Consistent marginals for the spin-1 Ising chain with single-ion anisotropy, a field along z and biquadratic exchange

Each site n ∈ ℤ has a spin Sₙ of length 1 (ħ = 1), and

H = Σₙ [−SˣₙSˣₙ₊₁ + 0.25 (Sᶻₙ)² − Sᶻₙ + 0.2 (Sₙ·Sₙ₊₁)²].

Bound the ground-state energy per site, e, by requiring a cluster's density matrix to look translation invariant.

Gaps and percentages come from the printed, rounded numbers, unless stated otherwise.

On S₁S₂S₃, sharing each term equally among its copies gives

K = −(1/2) (Sˣ₁Sˣ₂ + Sˣ₂Sˣ₃) + (1/12) [(Sᶻ₁)² + (Sᶻ₂)² + (Sᶻ₃)²] − (1/3) (Sᶻ₁ + Sᶻ₂ + Sᶻ₃) + (1/10) [(S₁·S₂)² + (S₂·S₃)²],

whose translates add up to H. The sectors of K begin at −0.920902 for even parity of the number of steps down from all spins up and −0.911 for odd. So e ≥ −0.92091 (bounds are verified and rounded outwards). Averaged over translations, the true state has the same reduced density matrix (marginal) on S₁S₂ and S₂S₃, and minimizing ⟨K⟩ under that condition raises the bound to −0.9063. To see what matters, each row below requires one more operator to have the same mean on all its copies in the cluster. Each was picked for its gain and simplicity, from up to 13 tried at that step. Any last rows that gained almost nothing are left out.

operator | copies' means in the previous optimal density matrix | e ≥ | part of the full gain so far | lost if only this row is dropped (from unrounded values)
Sᶻₙ | 0.56, 0.39, 0.56 | −0.9068 | 97% | 14%
(Sᶻₙ)²(Sˣₙ₊₁)² | 0.524, 0.530 | −0.9067 | 97% | 2%
(Sˣₙ)² | 0.881, 0.878, 0.879 | −0.9065 | 99% | 1%

The multipliers of these conditions add terms that cancel between translates. Rounded, they give the certificate

K′ = −0.5 Sˣ₁Sˣ₂ − 0.5 Sˣ₂Sˣ₃ + 0.1 (Sᶻ₁)² + 0.05 (Sᶻ₂)² + 0.1 (Sᶻ₃)² − 0.1 Sᶻ₁ − 0.6 Sᶻ₂ − 0.3 Sᶻ₃ + 0.1 (S₁·S₂)² + 0.1 (S₂·S₃)² − 0.1 (Sᶻ₁)²(Sˣ₂)² + 0.1 (Sᶻ₂)²(Sˣ₃)² + 0.2 (Sˣ₁)² − 0.1 (Sˣ₂)² − 0.1 (Sˣ₃)².

The sectors of K′ begin at −0.9072 for even parity and −0.902 for odd. So e ≥ −0.9072. The last row's −0.9065 uses the multipliers before rounding, and the full −0.9063 uses all the conditions, in separate certificates.

On S₁…S₄, equal shares give −0.9191, and equal marginals on S₁S₂S₃ and S₂S₃S₄ give −0.9028.

operator | copies' means in the previous optimal density matrix | e ≥ | part of the full gain so far
Sᶻₙ | 0.59, 0.39, 0.39, 0.59 | −0.9036 | 95%
(Sₙ·Sₙ₊₁)² | 1.006, 1.003, 1.006 | −0.9033 | 97%

Rounded, the multipliers of these conditions give

K″ = −0.34 Sˣ₁Sˣ₂ − 0.32 Sˣ₂Sˣ₃ − 0.34 Sˣ₃Sˣ₄ + 0.06 (Sᶻ₁)² + 0.065 (Sᶻ₂)² + 0.065 (Sᶻ₃)² + 0.06 (Sᶻ₄)² − 0.18 Sᶻ₁ − 0.32 Sᶻ₂ − 0.32 Sᶻ₃ − 0.18 Sᶻ₄ + 0.14 (S₁·S₂)² − 0.08 (S₂·S₃)² + 0.14 (S₃·S₄)².

The sectors of K″ begin at −0.90334 for even parity and −0.901 for odd. So e ≥ −0.9034. The last row's −0.9033 uses the multipliers before rounding, and the full −0.9028 uses all the conditions, in separate certificates.

Matrix-product states of bond dimension χ give e ≤ −0.90154 (χ = 2) and −0.90155 (χ = 4 to 32). The best product state found has −0.89928, so the correlation energy is about 0.00227. The table's three lower bounds impose no condition, equal means for the terms of H, and equal marginals. The gap from the third to −0.90155 is given relative to the correlation energy.

cluster | states | no condition | terms of H | marginals | gap | time
S₁S₂ | 9 | −0.925 | −0.925 | −0.925 | 10× | 0.2 s
S₁S₂S₃ | 27 | −0.92091 | −0.9068 | −0.9063 | 209% | 0.02 s
S₁…S₄ | 81 | −0.9191 | −0.9029 | −0.9028 | 55% | 0.05 s
S₁…S₅ | 243 | −0.918 | −0.90198 | −0.90190 | 15% | 1 s

Hence −0.90190 ≤ e ≤ −0.90155. The lower bound comes from the marginals on S₁…S₅, by a separate certificate that is not printed. On S₁…S₅, operators outside H close 19% of the gap left at −0.90198.

uncertified mean | optimum on 3 spins | on 5 | trial state
SˣₙSˣₙ₊₁ | 0.776 | 0.794 | 0.797
(Sᶻₙ)² | 0.618 | 0.593 | 0.590
Sᶻₙ | 0.485 | 0.457 | 0.453
(Sₙ·Sₙ₊₁)² | 1.005 | 1.004 | 1.004
(Sᶻₙ)²(Sˣₙ₊₁)² | 0.527 | 0.523 | 0.522
(Sˣₙ)² | 0.880 | 0.891 | 0.892

The optimum has entropy under 0.01 bits on S₁S₂S₃ but 0.98 on S₁S₂, a drop that no translation-invariant state can have. On S₁…S₅ the drop is 0.99 bits.

With coefficient g on O = (Sₙ·Sₙ₊₁)², equal marginals within S₁…S₄ and freshly optimized trial states with χ ≤ 16 give:

g | e ≥ | e ≤ | product state | gap | ⟨O⟩ at the optimum | in the trial state
0.1 | −1.0032 | −1.0019 | −0.9995 | 54% | 1.005 | 1.005
0.2 | −0.9028 | −0.90155 | −0.89928 | 55% | 1.004 | 1.004
0.3 | −0.8024 | −0.8012 | −0.7991 | 57% | 1.003 | 1.003
0.4 | −0.7021 | −0.7009 | −0.6990 | 63% | 1.003 | 1.003
0.6 | −0.5017 | −0.5005 | −0.4988 | 71% | 1.002 | 1.002